Partition function of an Ising ferromagnet on a 2×6 square grid

Spins σ = ±1 on sites a to l have H = −ΣJσσ′ over 16 bonds.
J = 1: ab, ag, bc, bh, cd, ci, de, dj, ef, ek, fl, gh, hi, ij, jk, kl
Bound ln Z at kT = 2.

Bounds are rounded outwards (lower ones down, upper ones up), and the gaps between them come from the printed numbers.

As a trial state, keep only the tree ag, bc, bh, ci, dj, ef, ek, fl, gh, ij, jk. Correlations multiply along it, with t = tanh(1/2) = 0.4621, so the other bonds' J⟨σσ⟩ are: ab via gh, t³; cd via ij, t³; de via jk, t³; hi via bc, t³; kl via ef, t³. Gibbs–Bogoliubov adds (5t³)/T to 12 ln 2 + 11 ln cosh(1/2), so ln Z ≥ 9.885. Retuning the tree's correlations gives 10.088, with dj moving most, to 0.76.

If a random tree contains each bond with probability ρ, then H is the mean of tree models with couplings J/ρ, and convexity bounds ln Z from above. With the two trees
ag, bh, cd, ci, dj, ek, fl, gh, hi, jk, kl
ab, ag, bc, bh, cd, de, ef, ek, hi, ij, kl
equally likely, ln Z ≤ 12 ln 2 + 5 ln cosh(1) + 6 ln cosh(1/2) ≤ 11.208. Over all 780 spanning trees, ρ is the effective resistance: 451/780 on ci, dj; 153/260 on bh, ek; 37/52 on cd, ij; 139/195 on bc, de, hi, jk; 571/780 on ab, ag, ef, fl, gh, kl. That gives 11.017.

Any n sites can hold Σρ ≤ n − 1, and within that limit the best ρ evens out |J|/ρ. The densest part is the whole graph, with Σ|J| = 16 for eleven tree bonds. So ln Z ≤ 12 ln 2 + 11 ln cosh(8/11) ≤ 11.002, whatever the signs.

Splitting Z by the relative signs of some spins merges them into one, which feels the sum of their fields. Each line bounds one branch's ln Z with its own best ρ, after any constant ΣJσσ′/T among the merged spins.
c = j: field b + 2d + 2i + k; 11 ln 2 + 2 ln cosh(1) + 8 ln cosh(3/4) ≤ 10.5584
c = −j: field b − k; 11 ln 2 + 6 ln cosh(2/3) + 4 ln cosh(1/2) ≤ 9.3500
c = j = e: field b + 3d + f + 2i + 2k; 10 ln 2 + ln cosh(3/2) + 2 ln cosh(1) + 6 ln cosh(3/4) ≤ 10.2041
c = j = −e: field b + d − f + 2i; 10 ln 2 + ln cosh(1) + 4 ln cosh(3/4) + 4 ln cosh(1/2) ≤ 8.8788
c = −j = e: field b + d + f; 10 ln 2 + 3 ln cosh(2/3) + 6 ln cosh(1/2) ≤ 8.2747
c = −j = −e: field b − d − f − 2k; 10 ln 2 + ln cosh(1) + 2 ln cosh(3/4) + 3 ln cosh(2/3) + 3 ln cosh(1/2) ≤ 8.8646
c = j = e = h: field 2b + 3d + f + g + 3i + 2k; 9 ln 2 + 2 ln cosh(3/2) + 2 ln cosh(1) + 4 ln cosh(3/4) ≤ 9.8499
c = j = e = −h: field 3d + f − g + i + 2k; 9 ln 2 + ln cosh(3/2) + ln cosh(1) + 2 ln cosh(3/4) + 4 ln cosh(1/2) ≤ 8.5246
c = j = −e = h: field 2b + d − f + g + 3i; 9 ln 2 + ln cosh(3/2) + ln cosh(1) + 2 ln cosh(3/4) + 4 ln cosh(1/2) ≤ 8.5246
c = j = −e = −h: field d − f − g + i; 9 ln 2 + 8 ln cosh(1/2) ≤ 7.1993
c = −j = e = h: field 2b + d + f + g + i; 9 ln 2 + ln cosh(1) + 2 ln cosh(3/4) + 5 ln cosh(1/2) ≤ 7.7893
c = −j = e = −h: field d + f − g − i; 9 ln 2 + 8 ln cosh(1/2) ≤ 7.1993
c = −j = −e = h: field 2b − d − f + g + i − 2k; 9 ln 2 + 2 ln cosh(1) + 4 ln cosh(3/4) + 2 ln cosh(1/2) ≤ 8.3792
c = −j = −e = −h: field −d − f − g − i − 2k; 9 ln 2 + ln cosh(1) + 2 ln cosh(3/4) + 5 ln cosh(1/2) ≤ 7.7893
The table sums Z over these branches and those of further splits, giving each its own retuned tree for the lower bound. The spins are picked greedily for the upper bound, in an untimed search. Gaps are relative to ln Z − 12 ln 2, which by enumeration is 2.176.
spins merged | ln Z ≥ | ln Z ≤ | gap | time
cj | 10.228 | 10.820 | 27% | 0.08 s
cje | 10.308 | 10.719 | 19% | 0.2 s
cjeh | 10.388 | 10.619 | 11% | 0.2 s
cjeha | 10.441 | 10.557 | 5.3% | 0.2 s
cjehal | 10.494 | 10.495 | 0.046% | 0.09 s

Of five rings of 4 bonds, none is frustrated. Enumeration gives the levels −16 (×2), −12 (×18), −10 (×40), −8 (×92), … and ln Z = 10.494. Bethe's choice ρ = 1 gives 10.240, which the bounds already show to be too low. At other temperatures, without branching, ln Z is bounded as follows.
T | tree ≥ | exact | reweighted ≤
8 | 8.40 | 8.44 | 8.50
4 | 8.67 | 8.83 | 9.03
1 | 16.83 | 16.91 | 17.28
1/2 | 32.69 | 32.70 | 32.73